Pair binding on a seven-site cluster with 10 bonds in the repulsive Hubbard model, over a range of U

The seven sites have one orbital each, and the 10 bonds are 1–2–3–4–5–6, 1–6, 1–7, 2–5, 3–6 and 4–7. The Hamiltonian is H = −t Σ hᵢⱼ + U Σ nᵢ↑nᵢ↓, where hᵢⱼ = Σσ (c†ᵢσ cⱼσ + h.c.) hops along a bond. Here t = 1, so energies are in units of t.

E(N) is the lowest energy of this finite model with N electrons, and Δ = E(8) + E(6) − 2E(7) is negative when a pair binds. What is its sign throughout 0.5 ≤ U ≤ 2?

Lower bounds are rounded down, intervals where Δ's sign is proved are rounded inwards, and those that contain a change of sign outwards. Percentages come from the printed intervals.

The one-electron levels are −2.903, −0.806, −0.732, 0 (twice), 1.709 and 2.732, so seven free electrons leave an open shell, with one in the two orbitals at 0. Values on a grid prove nothing in between, but each E is a minimum of functions linear in U, and so is concave. It therefore lies above the chord through any two lower bounds, between their points, and below the straight line ⟨H(U)⟩ of any one trial state, whose slope is that state's number of doubly occupied sites. The lower bounds below come from verified Cholesky factorizations (the numbers of multiplets are 1225 for N = 6, 1225 for N = 7 and 1225 for N = 8; 8.1 s in all), and the lines from the lowest state at each point, rounded upwards.

U | E(6) ≥ | line above E(6) | E(7) ≥ | line above E(7) | E(8) ≥ | line above E(8)
0.5 | −8.1680 | −8.8549 + 1.3742U | −8.0243 | −8.8574 + 1.6664U | −7.8827 | −8.8586 + 1.9521U
0.6 | −8.0317 | −8.8424 + 1.3514U | −7.8587 | −8.8461 + 1.6458U | −7.6884 | −8.8485 + 1.9337U
0.7 | −7.8977 | −8.8273 + 1.3281U | −7.6952 | −8.8325 + 1.625U | −7.4959 | −8.8367 + 1.9156U
0.8 | −7.7661 | −8.8095 + 1.3045U | −7.5337 | −8.8167 + 1.6038U | −7.3053 | −8.8234 + 1.8978U
1 | −7.5100 | −8.7658 + 1.2559U | −7.2173 | −8.7778 + 1.5606U | −6.9292 | −8.7923 + 1.8633U
1.2 | −7.2639 | −8.7104 + 1.2056U | −6.9096 | −8.7285 + 1.5159U | −6.5599 | −8.7557 + 1.8299U
1.4 | −7.0279 | −8.6426 + 1.1534U | −6.6111 | −8.6678 + 1.4692U | −6.1972 | −8.7139 + 1.7978U
1.5 | −6.9139 | −8.6038 + 1.1267U | −6.4654 | −8.6328 + 1.445U | −6.0182 | −8.6913 + 1.7822U
1.6 | −6.8026 | −8.5617 + 1.0996U | −6.3221 | −8.5944 + 1.4203U | −5.8407 | −8.6675 + 1.7668U
1.68 | −6.7155 | −8.5257 + 1.0776U | −6.2093 | −8.5612 + 1.4U | −5.6999 | −8.6477 + 1.7548U
1.8 | −6.5882 | −8.4678 + 1.0443U | −6.0432 | −8.507 + 1.3689U | −5.4904 | −8.6168 + 1.737U
2 | −6.3850 | −8.3609 + 0.9881U | −5.8005 | −7.7099 + 0.9548U | −5.1459 | −8.5621 + 1.7082U

The lines above E(7) from U = 1.8 and 2 meet at U ≈ 1.9249, at a height of −5.8720. The rival chord, under the mean of E(6) and E(8), is at −5.8683 there and clears both ends too, so Δ > 0 on that whole interval. Between U = 1 and 0.8, the chord under E(7) minus the line −8.77905 + 1.5596U above the mean of E(6) and E(8) goes from 0.00215 to −0.00233, which gives Δ < 0 from 1 down to 0.905. The points were chosen one at a time, each near the middle of a stretch that was still open, skipping any where Δ is numerically near 0 at both ends. Using every interval's chords and the lines from its two ends, they decide this much:

point added | proved | share of the range left open
0.5 and 2 | Δ < 0 on (0.5, 0.504); Δ > 0 on (1.937, 2) | 96%
1 | Δ < 0 on (0.5, 0.517) and (0.961, 1.015); Δ > 0 on (1.931, 2) | 91%
1.5 | Δ < 0 on (0.5, 0.517), (0.961, 1.038) and (1.491, 1.503); Δ > 0 on (1.922, 2) | 88%
1.2 | Δ < 0 on (0.5, 0.517), (0.961, 1.257) and (1.482, 1.503); Δ > 0 on (1.922, 2) | 73%
0.8 | Δ < 0 on (0.5, 0.531), (0.747, 0.895), (0.905, 1.257) and (1.482, 1.503); Δ > 0 on (1.922, 2) | 58%
1.8 | Δ < 0 on (0.5, 0.531), (0.747, 0.895), (0.905, 1.257) and (1.482, 1.51); Δ > 0 on (1.732, 2) | 45%
1.4 | Δ < 0 on (0.5, 0.531), (0.747, 0.895), (0.905, 1.285) and (1.323, 1.51); Δ > 0 on (1.732, 2) | 32%
1.6 | Δ < 0 on (0.5, 0.531), (0.747, 0.895), (0.905, 1.285) and (1.323, 1.522); Δ > 0 on (1.589, 1.631) and (1.715, 2) | 28%
0.6 | Δ < 0 on (0.5, 0.669), (0.724, 0.895), (0.905, 1.285) and (1.323, 1.522); Δ > 0 on (1.589, 1.631) and (1.715, 2) | 17%
1.68 | Δ < 0 on (0.5, 0.669), (0.724, 0.895), (0.905, 1.285) and (1.323, 1.522); Δ > 0 on (1.589, 2) | 11%
0.7 | Δ < 0 on (0.5, 0.895), (0.905, 1.285) and (1.323, 1.522); Δ > 0 on (1.589, 2) | 7.7%

Δ changes sign somewhere in 1.522 ≤ U ≤ 1.589. Repulsion alone thus binds a pair here: at U = 1.2, two copies of the cluster gain at least 0.0043 (in units of t) by holding 6 and 8 electrons instead of 7 each.